Seven quantum particles joined as a network of 11 bonds: bounds from springs

Seven distinguishable particles of mass 1 move in the two-dimensional continuum at zero total momentum. They are bonded along 14, 17, 23, 26, 35, 37, 45, 46, 56, 57, 67, and H = Σpᵢ²/2mᵢ + Σ_bonds v(r), with ħ = 1. Bound the ground-state energy E for v = −1/r and v = r.

Bounds are rounded outwards (lower ones down, upper ones up), and the constants in their formulas in the safe direction. Percentages come from the printed numbers.

If the kinetic energy is at least Σap², with each p conjugate to its bond, then E is at least the sum of the lowest levels e(a) of ap² + v. The naive split divides each particle's 1/2m equally among its bonds. Any springs kr²/2 on the bonds give a split that wastes nothing: if their ground state has ⟨r²⟩ = D on a bond, then a = kD²/2 and p = Σₗ⟨rₗ·r⟩pₗ/⟨r²⟩ (optimized Hall–Post). In the tables D, a and e are rounded down in turn, and sums count each bond of a row. For k = 1 the normal modes' z = ω² solve (z − 4)(z² − 8z + 14)(z³ − 10z² + 28z − 22) = 0, and are 1.34, 2.59, 2.79, 4, 5.41, 5.87, so Σω = ΣD ≈ 11.19.
bonds | naive a | D | a
14, 23 | 1/4 + 1/6 = 5/12 | 1.12449 | 0.63223
17, 26 | 1/4 + 1/8 = 3/8 | 1.10038 | 0.60541
35, 45 | 1/6 + 1/8 = 7/24 | 0.99225 | 0.49228
37, 46 | 1/6 + 1/8 = 7/24 | 0.99450 | 0.49451
56, 57 | 1/8 + 1/8 = 1/4 | 0.91414 | 0.41782
67 | 1/8 + 1/8 = 1/4 | 0.93500 | 0.43711

For v = −1/r, scaling gives e(a) = −1/a. The best springs obey k ∝ 1/D^(3/2), solved by iteration (0.08 s) and rounded.
bond | naive e | e at k = 1 | tuned k | D | a | e
14 (×2) | −2.400 | −1.582 | 0.53 | 1.4678 | 0.5709 | −1.752
17 (×2) | −2.667 | −1.652 | 0.57 | 1.4053 | 0.5628 | −1.777
35 (×2) | −3.429 | −2.032 | 0.81 | 1.1090 | 0.4981 | −2.008
37 (×2) | −3.429 | −2.023 | 0.8 | 1.1207 | 0.5023 | −1.991
56 (×2) | −4.000 | −2.394 | 1 | 0.9634 | 0.4640 | −2.156
67 | −4.000 | −2.288 | 0.94 | 1.0057 | 0.4753 | −2.104
Summing over bonds gives E ≥ −35.850 (naive), −21.654 (k = 1) and −21.472 (tuned k). Parabolas α + 1.24 kr²/2 that touch v lie above it, so envelope theory gives Σα + Σω ≤ −16.078 + 9.621 × √1.24, and E ≤ −5.364. A Gaussian with variances sD has ⟨H⟩ ≤ 2.4051/s − 12.734/√s, so E ≤ −16.855 at s = 0.143. Write it as exp(−ρ²/4s). Any function of this hyperradius ρ sees at most −0.80170∇² − 41.286/ρ in 12 dimensions, the operator that reproduces those terms, so E ≤ −17.571.
Thus −21.472 ≤ E ≤ −17.571. Relative to the best upper bound, the three splits fall short by 104%, 23% and 22%, and the envelope misses by 69%. Tuning the springs closes 4% of the gap left at k = 1.

For v = r, scaling gives e(a) ≥ 1.73721 a^(1/3). The best springs obey k ∝ 1/√D, solved by iteration (0.06 s) and rounded.
bond | naive e | e at k = 1 | tuned k | D | a | e
14 (×2) | 1.297 | 1.49099 | 0.88 | 1.18670 | 0.61963 | 1.48102
17 (×2) | 1.252 | 1.46961 | 0.9 | 1.15326 | 0.59850 | 1.46399
35 (×2) | 1.152 | 1.37169 | 0.95 | 1.01793 | 0.49218 | 1.37159
37 (×2) | 1.152 | 1.37375 | 0.95 | 1.02138 | 0.49552 | 1.37469
56 (×2) | 1.094 | 1.29871 | 1 | 0.92536 | 0.42814 | 1.30932
67 | 1.094 | 1.31840 | 0.99 | 0.94962 | 0.44638 | 1.32766
Summing over bonds gives E ≥ 12.988 (naive), 15.32790 (k = 1) and 15.32888 (tuned k). Parabolas α + 1.05 kr²/2 that touch v lie above it, so envelope theory gives Σα + Σω ≤ 5.579 + 10.831 × √1.05, and E ≤ 16.678. A Gaussian with variances sD has ⟨H⟩ ≤ 2.7076/s + 14.118 √s, so E ≤ 15.387 at s = 0.528. Functions of its hyperradius see at most −0.90254∇² + 4.1613 ρ in 12 dimensions, so E ≤ 15.373.
Thus 15.32888 ≤ E ≤ 15.373. Relative to the best upper bound, the three splits fall short by 16%, 0.29% and 0.29%, and the envelope misses by 8.5%. Tuning the springs closes 2% of the gap left at k = 1.